The magnetization curve of a spin-(½, 3/2) Heisenberg strip with two sites, two hexagons and one octagon per cell

Each cell n ∈ ℤ has spins aₙ and bₙ of lengths ½ and 3/2 (ħ = 1), and

H = H₀ − h Sᶻ_total, with H₀ = Σₙ [aₙ·bₙ + 2 aₙ·bₙ₊₁ + bₙ·aₙ₊₂].

Bound M, the ground state's Sᶻ per cell, for h ≥ 0.

Bounds on energies, M and h are rounded outwards (lower ones down, upper ones up). Widths come from the printed bounds.

Let e(h) be the ground-state energy per cell. At h = 5.25, the translates of

K = 0.5 a₁·b₁ + 0.5 a₂·b₂ + 2 a₁·b₂ + b₁·a₃ − 2.75 aᶻ₁ − 0.75 aᶻ₂ − 1.75 aᶻ₃ − 2.25 bᶻ₁ − 3 bᶻ₂

add up to H. The lowest sectors of K begin at −9.479 for total Sᶻ = 3/2 (20 states), −9.52402 for 5/2 (12), −9.405 for 7/2 (5) and −7.5 for 9/2 (1). So e(5.25) ≥ −9.525.

Below, L ≤ e comes in the same way from clusters of up to eight spins, with optimized weights. These are separate certificates, which are not printed, and L(5.25) = −9.011 improves on the bound from K. A matrix-product state with ⟨H₀⟩ ≤ ε and magnetization m (both rounded safely) gives e ≤ U = ε − hm, rounded up. Reversing all spins shows that M ≥ 0 for h > 0. A ground state at h is a trial state at h′, so (h′ − h)M ≤ U(h) − L(h′), and the best h′ on each side gives the last column. A cluster certificate proves M = 2 for h > 8.001.

h | ε | m | U | L | proved M
0 | −3.6842 | 1 | −3.6842 | −3.75 | within ±1.02
0.75 | −3.6842 | 1 | −4.4342 | −4.49 | 0.91 to 1.02
1.5 | −3.6842 | 1 | −5.1842 | −5.24 | 0.956 to 1.021
2.25 | −3.6842 | 1 | −5.9342 | −5.99 | 0.970 to 1.026
3 | −3.6842 | 1 | −6.6842 | −6.741 | 0.978 to 1.035
3.75 | −3.6842 | 1 | −7.4342 | −7.492 | 0.982 to 1.052
4.5 | −3.6842 | 1 | −8.1842 | −8.245 | 0.98 to 1.11
5.25 | −3.4414 | 1.0465 | −8.9355 | −9.011 | 0.98 to 1.31
6 | −2.1436 | 1.2777 | −9.8098 | −9.918 | 1.06 to 1.53
6.75 | −0.7071 | 1.503 | −10.8523 | −10.95 | 1.24 to 1.70
7.5 | 1.0954 | 1.7555 | −12.0708 | −12.12501 | 1.49 to 1.91
8.25 | 3 | 2 | −13.5 | −13.5 | 2

The trial energy −3.6842 − h exceeds L(0) by at most 0.0658 and L(5.25) by at most 0.0768, so 1 − 0.0658/h ≤ M ≤ 1 + 0.0768/(5.25 − h) in between. For 1.125 ≤ h ≤ 3.375, this keeps M within 0.941 to 1.041, where 1 is 1/2 of saturation. The trial state at h = 0 has, averaged over n, ⟨aᶻₙ⟩ = −0.395, ⟨bᶻₙ⟩ = 1.395, ⟨aₙ·bₙ⟩ = −0.779, ⟨aₙ·bₙ₊₁⟩ = −1.065 and ⟨bₙ·aₙ₊₂⟩ = −0.776.

At h = 2.25, the rows 0 and 5.25 give (−3.75 + 5.9342)/2.25 ≤ M ≤ (−5.9342 + 9.011)/3. That interval depends on the cluster (a run of sites in the order a₁, b₁, a₂, …) as follows.

best of up to three clusters of each length, by the sum of both L | L(0) | L(5.25) | M(2.25) | width, as a part of saturation | time
b₁…b₃ | −4.259 | −9.508 | 0.74 to 1.20 | 23% | 0.1 s
a₁…b₃ | −4.233 | −9.483 | 0.75 to 1.19 | 22% | 0.1 s
b₁…b₄ | −3.75001 | −9.287 | 0.97 to 1.12 | 7.5% | 0.7 s
first table (up to 8 spins) | −3.75 | −9.011 | 0.970 to 1.026 | 2.8% | 2 s

The rounded table can't prove an exactly flat plateau, but it limits how wide one can be. A state of magnetization M has ⟨H₀⟩ ≥ L + hM for every row of the first table. To be a ground state it must lie at or below every trial energy, which is possible only between the fields listed here for chosen values of M.

M | ⟨H₀⟩ ≥ | lowest h | highest h
0 | −3.75 | 0 | (−3.6842 + 3.75)/1 ≤ 0.07
1 | −3.74 | 0 | (−2.1436 + 3.74)/(1.2777 − 1) ≤ 5.75